The minimal polynomial of the Majorana–Hubbard model on a graph of six sites and six bonds

The γᵢ are Hermitian, with γᵢγⱼ + γⱼγᵢ = 2δᵢⱼ, and act on 8 states, of both fermion parities. A string is a Hermitian product such as iγ₁γ₂, and squares to 1. Without writing a matrix, find the lowest eigenvalue E₀ of
  (a) H = iγ₁γ₂ + iγ₂γ₃ + iγ₂γ₄ + iγ₃γ₅ + iγ₄γ₅ + iγ₅γ₆ − 2γ₂γ₃γ₄γ₅
  (b) H = −iγ₁γ₂ − iγ₂γ₃ − iγ₂γ₄ − iγ₃γ₅ − iγ₄γ₅ − iγ₅γ₆ + 3γ₂γ₃γ₄γ₅

Bounds are rounded outwards (lower ones down, upper ones up). Percentages come from the rounded numbers as printed, and are rounded up.

(a) In H², only commuting pairs leave cross terms:
  2(iγ₁γ₂)(iγ₃γ₅) = −2γ₁γ₂γ₃γ₅
  2(iγ₁γ₂)(iγ₄γ₅) = −2γ₁γ₂γ₄γ₅
  2(iγ₁γ₂)(iγ₅γ₆) = −2γ₁γ₂γ₅γ₆
  2(iγ₂γ₃)(iγ₄γ₅) = −2γ₂γ₃γ₄γ₅
  2(iγ₂γ₃)(iγ₅γ₆) = −2γ₂γ₃γ₅γ₆
  2(iγ₂γ₃)(−2γ₂γ₃γ₄γ₅) = 4iγ₄γ₅
  2(iγ₂γ₄)(iγ₃γ₅) = 2γ₂γ₃γ₄γ₅
  2(iγ₂γ₄)(iγ₅γ₆) = −2γ₂γ₄γ₅γ₆
  2(iγ₂γ₄)(−2γ₂γ₃γ₄γ₅) = −4iγ₃γ₅
  2(iγ₃γ₅)(−2γ₂γ₃γ₄γ₅) = −4iγ₂γ₄
  2(iγ₄γ₅)(−2γ₂γ₃γ₄γ₅) = 4iγ₂γ₃
Multiplying on,
  H² = 10 − 2γ₁γ₂γ₃γ₅ − 2γ₁γ₂γ₄γ₅ − 2γ₁γ₂γ₅γ₆ − 2γ₂γ₃γ₅γ₆ + 4iγ₄γ₅ − 2γ₂γ₄γ₅γ₆ − 4iγ₃γ₅ − 4iγ₂γ₄ + 4iγ₂γ₃
  H³ = 16iγ₁γ₂ + 20iγ₂γ₃ + 20iγ₂γ₄ + 20iγ₃γ₅ + 20iγ₄γ₅ + 16iγ₅γ₆ − 36γ₂γ₃γ₄γ₅ + 4iγ₁γ₅ − 4γ₁γ₃γ₄γ₆ + 4iγ₂γ₆ − 4γ₁γ₂γ₄γ₅ + 4γ₁γ₂γ₃γ₅ + 4γ₂γ₄γ₅γ₆ − 4γ₂γ₃γ₅γ₆
  H⁴ = 184 − 40γ₁γ₂γ₃γ₅ − 40γ₁γ₂γ₄γ₅ − 40γ₁γ₂γ₅γ₆ − 40γ₂γ₃γ₅γ₆ + 80iγ₄γ₅ − 40γ₂γ₄γ₅γ₆ − 80iγ₃γ₅ − 80iγ₂γ₄ + 80iγ₂γ₃

Try H⁴ = a + bH + cH² + dH³. Four of the coefficients require
  γ₁γ₂γ₅γ₆: −2c = −40
  iγ₁γ₅: 4d = 0
  constant: a + 10c = 184
  iγ₁γ₂: b + 16d = 0
The only solution is a = −16, b = 0, c = 20, d = 0, and it fits every string. No lower degree works, so the eigenvalues are exactly the roots of x⁴ − 20x² + 16. The largest x² is 10 + 2√21 ≈ 19.1652, so E₀ = −√(10 + 2√21).

For comparison, start from the uniform mixture with iγ₂γ₃ = −1, iγ₄γ₅ = 1. With c = cos θ and s = sin θ, U = exp(iθG/2) has U†PU = cP + i·sPG if P anticommutes with G. Apply U in turn for
  G = iγ₂γ₅, c₁ = 3/5, s₁ = −4/5
  G = iγ₃γ₄, c₂ = 4/5, s₂ = 3/5
  G = γ₂γ₃γ₄γ₆, c₃ = 24/25, s₃ = 7/25
  G = γ₁γ₃γ₄γ₅, c₄ = 24/25, s₄ = −7/25
Only products of the fixed strings have nonzero means in the starting state, so ⟨iγ₁γ₂⟩ = c₃s₄ = −168/625, ⟨iγ₂γ₃⟩ = −c₁c₂c₄ − s₁s₂c₄ = 0, ⟨iγ₂γ₄⟩ = s₁c₂c₄ − c₁s₂c₄ = −24/25, ⟨iγ₃γ₅⟩ = s₁c₂c₃ − c₁s₂c₃ = −24/25, ⟨iγ₄γ₅⟩ = c₁c₂c₃ + s₁s₂c₃ = 0, ⟨iγ₅γ₆⟩ = −s₃c₄ = −168/625, ⟨γ₂γ₃γ₄γ₅⟩ = c₃c₄ = 576/625. This gives ⟨H⟩ = −168/625 − 24/25 − 24/25 − 168/625 − 2·(576/625) = −4.3008. So −4.3779 ≤ E₀ ≤ −4.3778, and that state misses at most 1.8% of E₀.

(b) The cross terms are
  2(−iγ₁γ₂)(−iγ₃γ₅) = −2γ₁γ₂γ₃γ₅
  2(−iγ₁γ₂)(−iγ₄γ₅) = −2γ₁γ₂γ₄γ₅
  2(−iγ₁γ₂)(−iγ₅γ₆) = −2γ₁γ₂γ₅γ₆
  2(−iγ₂γ₃)(−iγ₄γ₅) = −2γ₂γ₃γ₄γ₅
  2(−iγ₂γ₃)(−iγ₅γ₆) = −2γ₂γ₃γ₅γ₆
  2(−iγ₂γ₃)(3γ₂γ₃γ₄γ₅) = 6iγ₄γ₅
  2(−iγ₂γ₄)(−iγ₃γ₅) = 2γ₂γ₃γ₄γ₅
  2(−iγ₂γ₄)(−iγ₅γ₆) = −2γ₂γ₄γ₅γ₆
  2(−iγ₂γ₄)(3γ₂γ₃γ₄γ₅) = −6iγ₃γ₅
  2(−iγ₃γ₅)(3γ₂γ₃γ₄γ₅) = −6iγ₂γ₄
  2(−iγ₄γ₅)(3γ₂γ₃γ₄γ₅) = 6iγ₂γ₃
Multiplying on,
  H² = 15 − 2γ₁γ₂γ₃γ₅ − 2γ₁γ₂γ₄γ₅ − 2γ₁γ₂γ₅γ₆ − 2γ₂γ₃γ₅γ₆ + 6iγ₄γ₅ − 2γ₂γ₄γ₅γ₆ − 6iγ₃γ₅ − 6iγ₂γ₄ + 6iγ₂γ₃
  H³ = −21iγ₁γ₂ − 35iγ₂γ₃ − 35iγ₂γ₄ − 35iγ₃γ₅ − 35iγ₄γ₅ − 21iγ₅γ₆ + 69γ₂γ₃γ₄γ₅ − 4iγ₁γ₅ + 6γ₁γ₃γ₄γ₆ − 4iγ₂γ₆ + 6γ₁γ₂γ₄γ₅ − 6γ₁γ₂γ₃γ₅ − 6γ₂γ₄γ₅γ₆ + 6γ₂γ₃γ₅γ₆
  H⁴ = 389 − 60γ₁γ₂γ₃γ₅ − 60γ₁γ₂γ₄γ₅ − 60γ₁γ₂γ₅γ₆ − 60γ₂γ₃γ₅γ₆ + 180iγ₄γ₅ − 60γ₂γ₄γ₅γ₆ − 180iγ₃γ₅ − 180iγ₂γ₄ + 180iγ₂γ₃

Try H⁴ = a + bH + cH² + dH³. Four of the coefficients require
  γ₁γ₂γ₅γ₆: −2c = −60
  iγ₁γ₅: −4d = 0
  constant: a + 15c = 389
  iγ₁γ₂: −b − 21d = 0
The only solution is a = −61, b = 0, c = 30, d = 0, which fits every string and gives x⁴ − 30x² + 61. The largest x² is 15 + 2√41 ≈ 27.8062, so E₀ = −√(15 + 2√41).

For comparison, start from the uniform mixture with iγ₂γ₃ = iγ₄γ₅ = 1. Apply U in turn for
  G = iγ₁γ₃, c₁ = 24/25, s₁ = 7/25
  G = γ₂γ₃γ₄γ₆, c₂ = 40/41, s₂ = 9/41
Then ⟨iγ₁γ₂⟩ = s₁c₂ = 56/205, ⟨iγ₂γ₃⟩ = c₁ = 24/25, ⟨iγ₂γ₄⟩ = ⟨iγ₃γ₅⟩ = 0, ⟨iγ₄γ₅⟩ = c₂ = 40/41, ⟨iγ₅γ₆⟩ = c₁s₂ = 216/1025, ⟨γ₂γ₃γ₄γ₅⟩ = −c₁c₂ = −192/205. This gives ⟨H⟩ = −56/205 − 24/25 − 40/41 − 216/1025 + 3·(−192/205) = −1072/205 ≤ −5.2292. So −5.2732 ≤ E₀ ≤ −5.2731, and that state misses at most 0.84% of E₀.